A lower bound on the ²D° energy of Ni²³⁺, starting from three moments of the distance between electrons

In Ni²³⁺, N = 5 electrons move around a fixed nucleus of charge Z = 28. In atomic units their nonrelativistic Hamiltonian is H = Σ h_i + Σ 1/r_ij, with h = −½∇² − Z/r and the second sum over the 10 pairs. We bound E, the lowest energy with total spin S = 1/2, orbital angular momentum L = 2 and odd parity, in the continuum and not just in a basis set. H conserves those and the z components of S and L, so we fix them all. States and levels of H always mean those of this sector. Working is shown rounded, but the final bounds have been verified in interval arithmetic from the exact integrals. Bounds on E are rounded outwards, and the windows between them come from the printed numbers. Some other working uses unrounded values, so its last digits may not match, and a number printed as zero may only be small.

Shells and pairs
The levels of h are −Z²/2n², which is −392 for the K shell (1s) and −98 for the L shell (2s and 2p). Call everything orthogonal to them external, or X. There h ≥ −Z²/18 = −43.6. The lowest occupation of the shells is K²L³, with a one-electron energy of −(11/8)Z² = −1078. Its only ²D° term comes from the configuration 1s² 2p³.

The mean of any function of r₁₂ in a pair state is a combination of the direct and exchange radial integrals F^k and G^k of its k-th Legendre component. For Z = 1 these are:
integral | r₁₂ | 1/r₁₂ | 1/r₁₂²
F⁰(1s,1s) | 35/16 | 5/8 | 2/3
F⁰(1s,2s) | 1007/162 | 17/81 | 0.09007
G⁰(1s,2s) | −896/19683 | 16/729 | 512/10935
F⁰(1s,2p) | 2549/486 | 59/243 | 0.08833
G¹(1s,2p) | −896/2187 | 112/2187 | 256/3645
F⁰(2s,2s) | 2167/256 | 77/512 | 4/105
F⁰(2s,2p) | 2001/256 | 83/512 | 17/420
G¹(2s,2p) | −837/256 | 45/512 | 3/56
F⁰(2p,2p) | 1815/256 | 93/512 | 11/210
F²(2p,2p) | −165/256 | 45/512 | 2/21

They scale as 1/Z, Z and Z². Here are the pair states at Z = 28, with the mean number of pairs that the ²D° term has in each.
pair | number | integrals | ⟨r₁₂⟩ | ⟨1/r₁₂⟩ | ⟨1/r₁₂²⟩
1s² ¹S | 1 | F⁰ | 0.07812 | 17.50 | 522.7
1s2s ¹S | 0 | F⁰ + G⁰ | 0.2204 | 6.491 | 107.3
1s2s ³S | 0 | F⁰ − G⁰ | 0.2236 | 5.262 | 33.90
1s2p ¹P° | 3/2 | F⁰ + (1/3)G¹ | 0.1824 | 7.276 | 87.60
1s2p ³P° | 9/2 | F⁰ − (1/3)G¹ | 0.1922 | 6.320 | 50.90
2s² ¹S | 0 | F⁰ | 0.3023 | 4.211 | 29.87
2s2p ¹P° | 0 | F⁰ + (1/3)G¹ | 0.2402 | 5.359 | 45.73
2s2p ³P° | 0 | F⁰ − (1/3)G¹ | 0.3181 | 3.719 | 17.73
2p² ¹S | 0 | F⁰ + (2/5)F² | 0.2440 | 6.070 | 70.93
2p² ³P | 3/2 | F⁰ − (1/5)F² | 0.2578 | 4.594 | 26.13
2p² ¹D | 3/2 | F⁰ + (1/25)F² | 0.2523 | 5.184 | 44.05
The pairs 2s² ¹S and 2p² ¹S have the same symmetry. The element between them, −G¹(2s,2p)/√3, is 0.06742 for r₁₂ and −1.421 for 1/r₁₂.

The upper bound
Summed over the pairs, the repulsion is 17.50 + (3/2)·7.276 + (9/2)·6.320 + (3/2)·4.594 + (3/2)·5.184 = 71.5, so the hydrogenic state has the energy −1006.5. With Z − q in place of Z in its orbitals, it has −(11/8)(Z² − q²) + 2.554(Z − q). That is least at q = 0.929, and gives E ≤ −1007.6. Hydrogenic orbitals with the separate charges 27.6 for 1s and 25.6 for 2p give E ≤ −1008.6.

A first lower bound
Bazley's inequality says that 1/r₁₂ ≥ Π(Π r₁₂ Π)⁻¹Π for any projector Π on pair states. For each pair we may choose Π according to where the other electrons are, since that commutes with everything that acts on the pair. Take Π to project on the KK, KL or LL pair states, whichever makes the number of K electrons 2. The resulting Hamiltonian conserves the occupation of the shells. With two K electrons, each pair within the K and L shells keeps a repulsion of 1/⟨r₁₂⟩. The exception is 2s² ¹S with 2p² ¹S, whose 2 × 2 matrix has to be inverted. That gives them 3.525 and 4.367, with −0.9739 between them. All other pairs keep nothing.

In K²L³ the repulsion kept is 12.80 + (3/2)·5.481 + (9/2)·5.203 + (3/2)·3.879 + (3/2)·3.964 = 56.2, which gives an energy of −1021.8. In K²L²X, the K and L electrons must have spin 0 or 1. Of such terms, 1s² 2s² with 1s² 2p² ¹S keeps the least repulsion, 12.80 + 4.538 + 3·4.472 + 3.525 = 34.3 in 1s² 2s², likewise 38.3 in 1s² 2p², and −1.0 between them. The lower eigenvalue of that matrix is 34.1. In the same way, each other occupation that occurs in the sector has a floor under its energy.
occupation | one-electron energy ≥ | lowest term | repulsion kept | floor
K²L²X | −1023.6 | 1s² 2s² with 1s² 2p² ¹S | 34.1 | −989.5
K²LX² | −969.1 | 1s² 2s ²S | 21.8 | −947.3
KL⁴ | −784.0 | – | 0 | −784.0
KL³X | −729.6 | – | 0 | −729.6
KL²X² | −675.1 | – | 0 | −675.1
L⁵ | −490.0 | – | 0 | −490.0
L⁴X | −435.6 | – | 0 | −435.6
L³X² | −381.1 | – | 0 | −381.1
Of the remaining occupations that symmetry doesn't rule out, K²X³ has the lowest floor, −901.9.
Every floor is higher, so E ≥ −1021.9.

Spending the spare energy
The other occupations have energy to spare, and we can trade it for more repulsion in the lowest one. Write V = 1/r₁₂, W = Π(Π r₁₂ Π)⁻¹Π and Q = 1 − Π. Bazley's inequality loses Δ = ΠVΠ − W. For any operator Y, expanding (1 − r₁₂Y)†V(1 − r₁₂Y) ≥ 0 gives V ≥ Y + Y† − Y†r₁₂Y. With Y = (1 − τ)W + τVΠ, that is V ≥ ΠVΠ − (1 − τ)²Δ + τ(QVΠ + ΠVQ). The last term takes the pair out of Π, and we remove it by completing a square with any κ > 0:
V ≥ ΠVΠ − (1 − τ)²Δ − τ²σ²/κ − κQ, where σ² = ΠV²Π − (ΠVΠ)².
The best τ is Δκ/(Δκ + σ²), which recovers τΔ. In return, a pair that is outside Π now attracts with strength κ. We use this only where the other electrons' shells are those of K²L³ less a pair in Π, with its own κ and τ for KK, KL and LL pairs, and keep Bazley's inequality elsewhere.

For example, 1s2p ³P° has Δ = 6.320 − 1/0.1922 = 1.12 and σ² = 50.90 − 6.320² = 10.9. For small κ a class of pairs recovers about κΔ²/σ². Q can be divided as well. Let a pair with both electrons external pay κ′ in place of κ. If σ′² is the share of σ² that comes from such states, then σ²/κ becomes (σ² − σ′²)/κ + σ′²/κ′. Finding σ′² takes further exact integrals, beyond the three moments. Summed over the pairs:
pairs | Δ | σ² | σ′² | Δ²/σ²
KK | 4.70 | 216 | 150 | 0.10
KL | 7.72 | 101 | 37.7 | 0.59
LL | 2.90 | 33.3 | 19.3 | 0.25

Each other occupation pays for every pair whose removal leaves the same shells as removing a pair from K²L³. Its spare energy, the height of its floor above −1021.8, has to cover both that payment and the gain in the bound.
occupation | spare energy | payment
K²L²X | 32.3 | 2κ_KL + 2κ_LL
K²LX² | 74.5 | κ′_LL
KL⁴ | 237.8 | 4κ_KK + 6κ_KL
KL³X | 292.2 | κ_KK + 3κ_KL
KL²X² | 346.7 | κ′_KL
L⁵ | 531.8 | 10κ_KK
L⁴X | 586.2 | 4κ_KK
L³X² | 640.7 | κ′_KK

The occupation with the least to spare for each payment is K²L²X. A unit of its spare energy buys at first 0.59/2 = 0.29 from KL pairs or 0.25/2 = 0.13 from LL pairs, if κ′ = κ. It pays nothing for KK pairs, so only the other occupations limit κ_KK. We optimize the prices in several forms, to two digits, and note which occupation has the least left over.
form | κ_KK | κ_KL | κ_LL | κ′_KK | κ′_KL | κ′_LL | least left over | gain
all equal | 6.9 | 6.9 | 6.9 | 6.9 | 6.9 | 6.9 | K²L²X | 4.4
only KK pairs | 52 | 0 | 0 | 52 | 0 | 0 | L⁵ | 2.5
only KK and KL pairs | 38 | 13 | 0 | 38 | 13 | 0 | K²L²X | 6.0
only KK and LL pairs | 52 | 0 | 14 | 52 | 0 | 14 | K²L²X | 4.1
κ′ = κ in each class | 43 | 9.8 | 3.2 | 43 | 9.8 | 3.2 | K²L²X | 6.2
all free | 44 | 8.6 | 3.3 | 630 | 330 | 65 | K²L²X | 8.5

The proof
KK pairs: σ²/κ is 66.2/44 + 150/630 = 1.74, so take τ = 0.73 ≈ 4.70/(4.70 + 1.74). The loss is 0.27²·4.70 + 0.73²·1.74 = 1.27.
KL pairs: σ²/κ is 63.6/8.6 + 37.7/330 = 7.51, so take τ = 0.51 ≈ 7.72/(7.72 + 7.51). The loss is 0.49²·7.72 + 0.51²·7.51 = 3.81.
LL pairs: σ²/κ is 14.0/3.3 + 19.3/65 = 4.53, so take τ = 0.39 ≈ 2.90/(2.90 + 4.53). The loss is 0.61²·2.90 + 0.39²·4.53 = 1.77.
So K²L³ keeps a repulsion of 71.5 − 6.8 = 64.7, for an energy of −1013.3. After paying, the lowest other floors are −989.5 − 2·8.6 − 2·3.3 = −1013.3 for K²L²X, −947.3 − 65 = −1012.3 for K²LX² and −784.0 − 4·44 − 6·8.6 = −1011.6 for KL⁴.

Result
−1013.4 ≤ E ≤ −1008.6. The window of 4.8 is 6.7% of the hydrogenic state's repulsion, where Bazley's inequality alone left 13.3. For comparison, we try the hydrogenic states of six other terms, each at its best q. Only 1s² 2s² 2p with 1s² 2p³ ²P° comes out below our window. It has a repulsion of 2.328Z, so with q = 0.846 its energy is at most −1013.8. That proves that the lowest ²D° state lies at least 0.4 above the lowest ²P° state.